Weighted cluster bounds for the Hubbard model on the Tasaki square lattice at n = 1

Spin-½ electrons move on an infinite two-dimensional lattice with sites A, B and C in each cell. Each cell's bonds, with the far end's cell offset in brackets, are of two types:
  α (base): A–A(1,0), A–A(0,1)
  β (teeth): A–B, A–C, B–A(1,0), C–A(0,1)
Coordination numbers are 8 for A, and 2 for B and C.

  H = −Σ_bonds t T_ij + Σ_sites U d_i,

with T_ij = Σ_σ (c†_iσ c_jσ + h.c.), n_i = n_i↑ + n_i↓ and d_i = n_i↑ n_i↓. Here t = 1 and U = 6. There is n = 1 electron per site, and e is the ground-state energy per site. How well do clusters of 2 to 8 sites, and stars, bound e from below?

Bounds are rounded outwards (lower ones down, upper ones up), and levels are rounded down unless marked “about”. Unless stated otherwise, gaps and percentages come from the printed numbers.

Single bonds. Sharing each site's terms equally among its bonds writes H − μ Σ n_i, with μ = 3, as a sum of two-site operators h.
  α, 2 per cell (1 = A, 2 = A): h = −T_12 + 0.75(d_1 + d_2) − 0.375(n_1 + n_2). Its covalent and even ionic singlets form [[−0.75, −2], [−2, 0]]. With N = 0 to 4 electrons the lowest levels are 0, −1.375, −0.375 − 0.125√265 ≥ −2.4099, −1.375 and 0.
  β, 4 per cell (1 = A, 2 = B): h = −T_12 + 0.75 d_1 + 3 d_2 − 0.375 n_1 − 1.5 n_2. Its covalent and even ionic singlets form [[−1.875, −2], [−2, 0]]. The levels are 0, −0.9375 − 0.0625√337 ≥ −2.0849, −0.9375 − 0.0625√1249 ≥ −3.1464, −0.9375 − 0.0625√337 ≥ −2.0849 and 0.
A cell has ⟨Σ n_i⟩ = 3, so e ≥ [2 × (−2.4099) + 4 × (−3.1464) + 3 × 3]/3 = −2.8018.

Stars. Give each site its own terms, with μ = 3, and half of each of its bonds. Its neighbours then enter through a single orbital 2, with hopping ½√(Σt²).
  A: Σt² = 8 × 1², so h = −√2 T_12 + 6 d_1 − 3 n_1, with lowest levels 0, −1.5 − 0.5√17 ≥ −3.5616, −1.5 − 0.5√41 ≥ −4.7016, −1.5 − 0.5√17 ≥ −3.5616 and 0 for N = 0 to 4.
  B and C: Σt² = 2 × 1², so h = −√0.5 T_12 + 6 d_1 − 3 n_1, with lowest levels 0, −1.5 − 0.5√11 ≥ −3.1584, −1.5 − 0.5√17 ≥ −3.5616, −1.5 − 0.5√11 ≥ −3.1584 and 0 for N = 0 to 4.
So e ≥ [−4.7016 + 2 × (−3.5616) + 3 × 3]/3 = −0.9416.

Upper bounds come from trial states. Uncorrelated sites, filled at random so as to minimize just the on-site terms, have energy 0. A Hartree–Fock state (local spins up to 0.45, a net spin of 0.22 per site) gives e ≤ −0.4856. Separate strips holding 5/6 of the bonds, in matrix-product states of bond dimension 120, give e ≤ −0.4995. A gap is the distance from a lower bound to −0.4995, relative to the energy 0.4995 gained over the uncorrelated sites.

Anderson's clusters. Averaging a ground state over the lattice's symmetries keeps its energy and gives equivalent terms equal means. The equivalent sites are B ~ C. So if a cluster operator h has the same total coefficient, for each type of term, as one cell of H − μ Σ n_i, then 3e − 3μ = ⟨h⟩, which is at least the lowest level λ of h over all sectors of particle number and Sᶻ. Each bound has its own best μ, and a cluster's means refer to a mixture of the lowest states of h with the right density. The table gives the lower bound on e when each total is shared equally, and when the shares are optimized. Sites are named by position, so B10 is site B of cell (1,0).
row | sites | shape | bonds | largest sector | equal weights | optimized | gap | seconds
(a) | A00 B00 A10 | triangle | 1α 2β | 9 | −1.2286 | −1.2286 | 146% | <0.1
(b) | A00 B00 C00 A01 | triangle, one dangling site | 1α 3β | 36 | −1.3089 | −1.2191 | 144% | 0.1
(c) | A00 B00 C00 A01 A10 | two triangles | 2α 4β | 100 | −1.0722 | −1.0154 | 103% | 0.1
(d) | A00 B00 A01 B01 A10 A11 | two triangles, 4-ring | 4α 4β | 400 | −1.1360 | −1.0001 | 100% | 0.3
(e) | A01 B01 A10 C10 A11 B11 | two triangles, one dangling site | 2α 5β | 400 | −1.0820 | −0.9486 | 90% | 0.5
(f) | A00 B00 C00 A01 B01 A10 A11 | three triangles, 4-ring | 4α 6β | 1225 | −1.0010 | −0.9648 | 93% | 1
(g) | A01 B01 A10 C10 A11 B11 A21 | three triangles | 3α 6β | 1225 | −1.0051 | −0.8467 | 70% | 1
(h) | A00 B00 C00 A01 B01 A10 C10 A11 | four triangles, 4-ring | 4α 8β | 4900 | −0.9381 | −0.9381 | 88% | 2
(i) | A01 B01 A10 C10 A11 B11 C11 A12 | three triangles, one dangling site | 3α 7β | 4900 | −0.9968 | −0.7923 | 59% | 9
With equal weights (b), (d) and (e) each lose to some smaller cluster. Optimized, (g) with 7 sites beats every equal-weight row. At equal size, optimized (e) beats (d), (g) beats (f) and (i) beats (h) despite having fewer bonds.

Number the sites as listed, from 1. Row (b) has bonds α 14, β 12 13 34. Its optimized weights, at μ = 3.03, round to
  h = −2 T_14 − 0.4 T_12 − 1.93 T_13 − 1.67 T_34 + 3.14 d_1 + 2.86 d_4 + 0.9 d_2 + 11.1 d_3 − 1.5 n_1 − 1.53 n_4 − 0.23 n_2 − 5.83 n_3.
With 0, 1, 2, … electrons the lowest levels are about 0.00, −7.48, −12.40, −12.748, −12.747, −12.09, −9.93, −6.43, −0.18. The proved minimum gives e ≥ [−12.7480 + 3.03 × 3]/3 ≥ −1.2194. A separate certificate, not shown, has less rounded coefficients, and its own minimum over all particle numbers gives −1.2191.

Row (d) has bonds α 13 15 36 56, β 12 25 34 46. Its optimized weights, at μ = 4, round to
  h = −0.57(T_13 + T_56)/2 − 1.43(T_15 + T_36)/2 − 4(T_12 + T_25 + T_34 + T_46)/4 + 6(d_1 + d_3 + d_5 + d_6)/4 + 12(d_2 + d_4)/2 − 4(n_1 + n_3 + n_5 + n_6)/4 − 8(n_2 + n_4)/2.
The levels are about 0.00, −4.73, −9.37, −12.19, −14.70, −14.999, −15.001, −14.69, −14.09, −12.88, −11.39, −8.75, −6.00. The proved minimum gives e ≥ [−15.0007 + 4 × 3]/3 ≥ −1.0003. A separate certificate with less rounded coefficients gives −1.0001.

Row (e) has bonds α 15 35, β 12 25 34 45 56. Its optimized weights, at μ = 3.24, round to
  h = −2(T_15 + T_35)/2 − 0.99(T_12 + T_34)/2 − 2.4(T_25 + T_45)/2 − 0.61 T_56 + 1.53(d_1 + d_3)/2 + 4.47 d_5 + 11.32(d_2 + d_4)/2 + 0.68 d_6 − 0.92(n_1 + n_3)/2 − 2.32 n_5 − 6.1(n_2 + n_4)/2 − 0.38 n_6.
The levels are about 0.00, −4.84, −8.86, −11.21, −12.14, −12.562, −12.566, −12.36, −12.10, −11.00, −8.98, −5.67, −1.44. The proved minimum gives e ≥ [−12.5659 + 3.24 × 3]/3 ≥ −0.9487. A separate certificate with less rounded coefficients gives −0.9486.

Row (g) has bonds α 15 35 57, β 12 25 34 45 56 67. In its certificate, at μ = 3.45, h is the sum over rows of the coefficient times the average of the operators.
operators | equal share | mean at equal shares (uncertified) | optimized coefficient, rounded
T_ij on β bonds, total −4:
  T_12, T_34, T_67 | 1/2 | 1.13 | −0.82
  T_25, T_45, T_56 | 1/2 | 0.48 | −3.18
d_i on A, total 6:
  d_1, d_3, d_7 | 3/4 | 0.11 | 1.52
  d_5 | 1/4 | 0.15 | 4.48
n_i on A, total −3.45:
  n_1, n_3, n_7 | 3/4 | 0.91 | −1.07
  n_5 | 1/4 | 0.88 | −2.38
The terms that leave no choice add −2(T_15 + T_35 + T_57)/3 + 12(d_2 + d_4 + d_6)/3 − 6.9(n_2 + n_4 + n_6)/3.
The levels are about 0.00, −4.44, −8.00, −10.05, −11.85, −12.39, −12.891, −12.890, −12.83, −12.72, −12.18, −10.91, −9.43, −6.58, −2.70. The proved minimum gives e ≥ [−12.8915 + 3.45 × 3]/3 ≥ −0.8472. A separate certificate with less rounded coefficients gives −0.8467. Equal weights let ⟨T_12⟩ exceed ⟨T_25⟩ by 0.65, and the optimum brings both to about 0.73.

Reweighting (g) gains 0.1584, or 31% of its gap at equal weights. By the unrounded bounds of separate runs, reweighting only T_ij gives 63% of that gain, only d_i gives 2% and only n_i gives under 1%. Reweighting all but T_ij gives 14%, all but d_i gives 63% and all but n_i gives 71%.

The gap 0.3472 of (g) splits among the terms of H by the difference of their uncertified means:
term | coefficient per site | mean in the bound | in the best trial state | part of the gap
T_ij on α bonds | −2/3 | 0.721 | 0.253 | 0.312
T_ij on β bonds | −4/3 | 0.730 | 0.572 | 0.211
d_i on A | 2 | 0.152 | 0.112 | −0.080
d_i on B and C | 4 | 0.076 | 0.052 | −0.096

Result: −0.7923 ≤ e ≤ −0.4995, a gap of 59%. The lower bound comes from row (i), by a separate certificate that is not shown. The best mean-field energy found, −0.4856, is too high by 0.0139 to 0.3067.